Bounds on the spread of a π₁ hole in uracil

Uracil, C₄H₄N₂O₂, is the planar ring NH–C(O)–NH–C(O)–CH–CH, numbered 1 to 6 in that order, with O7 on C2 and O8 on C4. The ring atoms lie on a circle in the yz plane, with z pointing from its centre to N1 and numbers increasing from +z towards +y, and outside bonds are radial. It has N1–C2 = 1.39, C2–N3 = 1.39, N3–C4 = 1.40, C4–C5 = 1.47, C5–C6 = 1.36, C6–N1 = 1.37, C2–O7 = 1.22, C4–O8 = 1.22, N–H = 1.01 and C–H = 1.09 Å. Ĥ is the Coulomb Hamiltonian of 10 π electrons (48 more are frozen) in 8 orbitals: π₁² π₂² π₃² π₄² π₅² of Hartree–Fock (RHF) in cc-pVDZ, and the 3 virtual π combinations closest to the STO-3G space. Its rounded integrals define a finite-basis problem, not the continuum one. Energies are in eV, with totals counted from E(RHF) = −412.495 Eh. The Fock levels are π₁ −17.97 (25% on C2), π₂ −15.30 (30% on O8), π₃ −14.11 (25% on O7), π₄ −11.55 (44% on N3), π₅ −9.74 (44% on C5), π₆ 5.01 (41% on C6), π₇ 6.73 (48% on C2) and π₈ 10.51 (28% on C4). Percentages are uncertified weights of orbitals on atoms and, below, of vectors in excitations i → a of the RHF determinant (only the largest are listed).

ψ is the lowest of 1176 ¹A′ states (in Cs). An electron is suddenly removed from π₁. Bound the probability F(t) that the ion is left less than t above ψ, from k Lanczos steps on the normalized hole state. Their diagonal and off-diagonal elements a_k and b_k are fixed by its first 2k energy moments (ψ comes from an untimed, verified diagonalization). Bounds are rounded outwards. Widths are taken from the printed bounds; other table entries, intermediate steps and diagnostics use unrounded values.

The π₁ spin orbital has occupation 0.9930, and its hole spreads over 2352 ²A″ states with mean a₁ = 17.910, against Koopmans' 17.97. The variance, b₁² = 3.942², is 12% π₂ π₅ → π₆, 8.0% π₃ π₅ → π₇ and 7.8% π₂ π₄ → π₇. By Cantelli, F(14) ≤ 3.942²/(3.942² + 3.910²) ≈ 0.505 and F(26) ≥ 8.090²/(3.942² + 8.090²) ≈ 0.808.

With a₂ = 26.835 and b₂ = 7.091, the orthonormal polynomials at t = 20 are p₁ = 2.090/3.942 = 0.5302 and p₂ = (−6.835×0.5302 − 3.942)/7.091 = −1.0670. So a line at 20 can hold at most 1/(1 + 0.5302² + 1.0670²) ≈ 0.414. It does so when the Lanczos matrix is extended to 3×3 with the diagonal element 20 − 7.091×0.5302/(−1.0670) ≈ 23.5, which gives the rounded weights 0.5450 at 15.2, 0.4134 at 20 and 0.0417 at 33.1. By the Chebyshev–Markov–Stieltjes inequalities, its weight below t, without and with that line, encloses the true one: F(20) is in [0.544, 0.959]. No gap is needed.

The chain goes on with (a, b) = (34.4, 10.8), (39.0, 14.7), …, and 32 steps take 210 ms. The table bounds F(t), and its last row the most that any cell of a fine partition of the energy axis can hold:
t | k = 1 | k = 2 | k = 4 | k = 8 | k = 16 | k = 32
14 | [0, 0.505] | [0, 0.285] | [0, 0.098] | [0, 0.071] | [0, 0.008] | [0, 0.005]
16 | [0, 0.810] | [0, 0.789] | [0.001, 0.778] | [0.011, 0.757] | [0.185, 0.671] | [0.318, 0.630]
17 | [0, 0.950] | [0.017, 0.920] | [0.271, 0.834] | [0.364, 0.808] | [0.489, 0.760] | [0.564, 0.691]
18 | [0, 1] | [0.194, 0.941] | [0.497, 0.858] | [0.566, 0.830] | [0.609, 0.807] | [0.630, 0.795]
19 | [0.070, 1] | [0.399, 0.951] | [0.601, 0.884] | [0.649, 0.855] | [0.692, 0.832] | [0.750, 0.812]
20 | [0.219, 1] | [0.544, 0.959] | [0.657, 0.911] | [0.692, 0.883] | [0.741, 0.852] | [0.786, 0.822]
22 | [0.518, 1] | [0.701, 0.974] | [0.725, 0.961] | [0.751, 0.941] | [0.795, 0.900] | [0.807, 0.878]
26 | [0.808, 1] | [0.826, 0.998] | [0.863, 0.991] | [0.882, 0.986] | [0.907, 0.979] | [0.923, 0.972]
any one line | ≤ 1 | ≤ 0.91 | ≤ 0.79 | ≤ 0.75 | ≤ 0.61 | ≤ 0.55

Diagonalization (uncertified) finds the main lines 0.14 at 15.23 (36% π₅² → π₆), 0.46 at 15.77 (42% π₁ hole), 0.13 at 17.49 (12% π₅² → π₆) and 0.052 at 18.58 (24% π₄ π₅ → π₇). The widest interval left, at t = 16, is 0.23 eV from the line at 15.77. No line has half the weight, but 32 steps do not prove it.

For each hole, the same bounds on F at a window's two ends bound the weight in it:
hole | occupation | a₁ | b₁ | k | heaviest Ritz line | window | weight in it
π₁ | 0.993 | 17.91 | 3.94 | 32 | 0.349 at 15.94 | 14 to 18 | [0.626, 0.794]
π₂ | 0.987 | 15.63 | 4.28 | 32 | 0.696 at 13.45 | 11 to 15 | [0.705, 0.719]
π₃ | 0.986 | 14.23 | 4.15 | 32 | 0.806 at 12.65 | 11 to 15 | [0.805, 0.817]
π₄ | 0.986 | 11.87 | 4.97 | 32 | 0.883 at 10.26 | 8 to 12 | [0.882, 0.884]
π₅ | 0.974 | 10.08 | 3.89 | 32 | 0.916 at 9.04 | 7 to 11 | [0.915, 0.916]